Rydberg blockade on a 35-site patch of the square lattice, at detuning Δ = 0

35 atoms sit on a square grid of spacing 1 (dots are empty):
  .  .  .  1  .  .  .  .
  .  2  3  4  5  .  .  .
  .  6  7  8  9 10 11  .
 12 13 14 15 16 17 18  .
  . 19 20 21 22 23 24  .
  .  . 25 26 27 28 29 30
  .  . 31 32 33 34  .  .
  .  .  .  .  . 35  .  .
A radius of 2.1 blockades 145 pairs. No such pair may be doubly excited. In units of half the Rabi frequency, H = −Σ σˣᵢ − Δk on the allowed configurations, where k counts excited atoms and Δ = 0. Bound the lowest energy E₀.

Bounds, including those on Hψ/ψ, ⟨k⟩ and the cliques' levels, are rounded outwards (lower ones down, upper ones up). Widths come from the printed bounds.

Keeping the blockade only inside the cliques {1,3,4,5,8}, {2,6,7,13}, {9,15,16,17,22}, {10,11,18}, {12}, {14,19,20,21,25}, {23,27,28,29,34}, {24,30}, {26,31,32,33}, {35} enlarges the space, which can only lower the energy. Each clique is then a superatom whose drive grows as √size, with lowest level −√5 > −2.237, −√4 = −2, −√3 > −1.733, −√2 > −1.415 and −√1 = −1, so E₀ ≥ −4×2.237 − 2×2 − 1.733 − 1.415 − 2×1 = −18.096.

Off-diagonal elements are ≤ 0, so E₀ ≥ min Hψ/ψ for any ψ > 0 (Barta). The N(k) configurations with k excitations leave at most F(k) atoms free to be excited. Take ψ = 0.5ᵏ. Then Hψ/ψ (last column) is lowest for an excited set that leaves the most free:
k | N | such a set | its free atoms | F | −k/0.5 − 0.5F ≥
0 | 1 | {} | {1…35} | 35 | −17.5
1 | 35 | {30} | {1…23,25,26,27,31…35} | 31 | −17.5
2 | 450 | {30,35} | {1…23,25,26,27,31,32} | 28 | −18
3 | 2739 | {1,2,12} | {9,10,11,15,16,17,18,20…35} | 23 | −17.5
4 | 8521 | {1,2,12,30} | {9,10,11,15,16,17,18,20,21,22,23,25,26,27,31…35} | 19 | −17.5
5 | 13,748 | {1,2,12,30,35} | {9,10,11,15,16,17,18,20,21,22,23,25,26,27,31,32} | 16 | −18
6 | 11,291 | {1,2,11,12,30,35} | {15,16,20,21,22,23,25,26,27,31,32} | 11 | −17.5
7 | 4474 | {1,2,9,12,18,30,35} | {20,21,25,26,27,31,32} | 7 | −17.5
8 | 760 | {1,2,9,18,27,30,31,35} | {12,14,19} | 3 | −17.5
9 | 37 | {1,2,9,12,18,20,27,30,35} | {} | 0 | −18
So this ψ gives E₀ ≥ −18.00. From above, ψ = 0.45ᵏ weights the rows by N×0.2025ᵏ, mostly k = 0 (1.4%), k = 1 (10.3%), k = 2 (26.7%), k = 3 (32.9%), k = 4 (20.7%), k = 5 (6.8%) and k = 6 (1.1%). The unrounded weights give ⟨k⟩ ≥ 2.8648, so E₀ ≤ −(2/0.45)⟨k⟩ ≤ −12.73.

Now let ψ be any function of k. Barta gives E₀ ≥ −17.67 if every ratio r(k) = ψ(k+1)/ψ(k) has F(k)r(k) ≤ 17.67 − k/r(k−1). Rounding each down:
  r(0) = 17.67/35 → 0.5048
  r(1) = (17.67 − 1/0.5048)/31 → 0.506
  r(2) = (17.67 − 2/0.506)/28 → 0.4899
  r(3) = (17.67 − 3/0.4899)/23 → 0.502
  r(4) = (17.67 − 4/0.502)/19 → 0.5106
  r(5) = (17.67 − 5/0.5106)/16 → 0.4923
  r(6) = (17.67 − 6/0.4923)/11 → 0.4983
  r(7) = (17.67 − 7/0.4983)/7 → 0.5174
  r(8) = (17.67 − 8/0.5174)/3 → 0.736
and finally 17.67 − 9/0.736 ≈ 5.4 ≥ 0. This is a tridiagonal eigenproblem with squared off-diagonals (k+1)F(k) = 35, 62, 84, 92, 95, 96, 77, 56, 27. Rayleigh's upper bound replaces F(k) by its mean (k+1)N(k+1)/N(k), giving 35, 2²×450/35 ≈ 51.4, 3²×2739/450 ≈ 54.8, 4²×8521/2739 ≈ 49.8, 5²×13748/8521 ≈ 40.3, 6²×11291/13748 ≈ 29.6, 7²×4474/11291 ≈ 19.4, 8²×760/4474 ≈ 10.9, 9²×37/760 ≈ 3.94.

Barta's and Rayleigh's bounds, each optimized separately, with parameters counted after symmetry and widths relative to the 13.3271 that driving provably gains:
  ψ(k), from the two tridiagonal eigenvalues (9 parameters): [−17.6601, −12.7889], 37%
  a factor per excited atom (20 parameters, 0.3 s): [−16.5719, −13.2625], 25%
  × a function of k (28 parameters, 0.8 s): [−15.0935, −13.2760], 14%
  × a factor per free atom (46 parameters, 2 s): [−13.7178, −13.3234], 3.0%
  eigenvector (all 42,056 configurations, 0.1 s): [−13.3272, −13.3271]

Eigenvectors also give E₀ ≥ −12.5622 at Δ = −0.25 and −14.174 at 0.25. By concavity in Δ, the ground state's ⟨k⟩ lies between 4(13.3271 − 12.5622) = 3.0596 and 4(14.174 − 13.3271) = 3.3876.